The best shape of cluster for the periodic Anderson model on the square lattice at n = 15/8

Spin-½ electrons move on an infinite two-dimensional lattice. Each site i also has a second orbital, labelled i′. The bond vectors, in the lattice basis, are (1,0), (0,1). Each site has four bonds.

  H = −Σ_bonds t T_ij + Σ_sites [U₂ d_i′ + ε′ n_i′ − v T_ii′],

with T_ij = Σ_σ (c†_iσ c_jσ + h.c.), n_i = n_i↑ + n_i↓ and d_i = n_i↑ n_i↓. Here t = 1, U₂ = 2, ε′ = −1 and v = 0.5. There are n = 15/8 electrons per site, and e is the ground-state energy per site.

Which of these clusters of four sites gives the highest lower bound on e? Sites are named by position, so 10 is the site at (1,0).
  (a) 01 02 10 11
  (b) 00 01 02 11
  (c) 00 01 10 11

Bounds are rounded outwards (lower ones down, upper ones up). Gaps come from the printed numbers.

Averaging a ground state over the lattice's symmetries keeps its energy and gives equivalent terms equal means. So if a cluster operator h has the same total coefficient, for each type of term, as one cell of H − μ Σ (n_i + n_i′), then e − 1.875μ = ⟨h⟩, which is at least the lowest level λ of h over all sectors of particle number and Sᶻ. Each bound has its own best μ, and a cluster's means refer to a mixture of the lowest states of h with the right density. A cell has two bonds, so with the sites numbered as listed, equal weights are:
cluster | bonds | shape | weight of a bond | of a site
(a) | 12 14 34 | path | 2/3 | 1/4
(b) | 12 23 24 | star | 2/3 | 1/4
(c) | 12 13 24 34 | 4-ring | 1/2 | 1/4

Upper bounds come from trial states. Uncorrelated sites, filled at random so as to minimize just the on-site terms, have energy about −1.5667. A Hartree–Fock state (local spins up to 0.46 per orbital, a net spin of 0.37 per site) gives e ≤ −2.7346. Separate strips holding 3/4 of the bonds, in matrix-product states of bond dimension 50, give e ≤ −2.5326. A gap is the distance from a lower bound to −2.7346, relative to the energy −1.5667 + 2.7346 = 1.1679 gained over the uncorrelated sites.

Each bound is at its best μ. N lists the particle numbers in one optimal mixture, with uncertified probabilities.
cluster | equal weights | optimized weights | gap | N | seconds
(a) | −3.9698 | −3.8336 | 94% | 7 (0.50), 8 (0.50) | 8
(b) | −3.5868 | −3.4103 | 58% | 5 (0.01), 6 (0.15), 7 (0.31), 8 (0.41), 9 (0.07), 10 (0.04), others (0.01) | 15
(c) | −3.2620 | −3.2620 | 45% | 7 (0.50), 8 (0.50) | 3

Cluster (c) is best either way. Here a cluster with more bonds always gives the better optimized bound. Reweighting helps (b) most, by 0.1765.

The weights of (a), at μ = −0.7, round to
  h = −0.43(T_11′ + T_44′)/2 − 0.07(T_22′ + T_33′)/2 − 1.02(T_12 + T_34)/2 − 0.98 T_14 + 1.6(d_1′ + d_4′)/2 + 0.4(d_2′ + d_3′)/2 − 0.23(n_1′ + n_4′)/2 − 0.07(n_2′ + n_3′)/2 + 0.47(n_1 + n_4)/2 + 0.23(n_2 + n_3)/2.
With 0, 1, 2, … electrons the lowest levels are about 0.00, −1.02, −2.05, −2.24, −2.40, −2.45, −2.498, −2.522, −2.520, −2.36, −2.19, −1.87, −1.49, −0.85, −0.13, 1.33, 2.80. The proved minimum gives e ≥ −2.5220 − 0.7 × 1.875 = −3.8345. A separate certificate, not shown, has less rounded coefficients, and its own minimum over all particle numbers gives −3.8336.

The weights of (b), at μ = −0.28, round to
  h = −0.5 T_22′ − 2(T_12 + T_23 + T_24)/3 + 2 d_2′ − 0.72 n_2′ + 0.28 n_2.
The levels are about 0.00, −1.25, −2.44, −2.885, −2.885, −2.885, −2.885, −2.885, −2.885, −2.885, −2.885, −2.885, −2.885, −2.885, −2.08, −0.57, 1.12. The proved minimum gives e ≥ −2.8853 − 0.28 × 1.875 = −3.4103.

For (c) the weights, at μ = −0.24, round to
  h = −0.5(T_11′ + T_22′ + T_33′ + T_44′)/4 − 2(T_12 + T_13 + T_24 + T_34)/4 + 2(d_1′ + d_2′ + d_3′ + d_4′)/4 − 0.76(n_1′ + n_2′ + n_3′ + n_4′)/4 + 0.24(n_1 + n_2 + n_3 + n_4)/4.
The levels are about 0.00, −0.96, −1.92, −2.16, −2.40, −2.60, −2.802, −2.812, −2.811, −2.69, −2.56, −2.24, −1.92, −1.56, −1.20, −0.12, 0.96. The proved minimum gives e ≥ −2.8125 − 0.24 × 1.875 = −3.2625. A separate certificate with less rounded coefficients gives −3.2620.

The gap 0.5274 of (c) splits among the terms of H by the difference of their uncertified means:
term | coefficient per site | mean in the bound | in the best trial state | part of the gap
T_ii′ | −0.5 | 0.890 | 0.532 | 0.179
T_ij | −2 | 0.986 | 0.775 | 0.422
d_i′ | 2 | 0.060 | 0.028 | −0.064
n_i′ | −1 | 0.966 | 0.976 | −0.010

Two shapes can share H, each adding its own λ. Pairing (c) with (b) gains nothing at this precision. No other pair was tried.

Result: −3.2620 ≤ e ≤ −2.7346, a gap of 45%. The lower bound comes from the separate certificate for cluster (c).

With U₂ set to zero, the optimized bounds become (a) −3.9437, (b) −3.5831 and (c) −3.6413, so now (b) is best.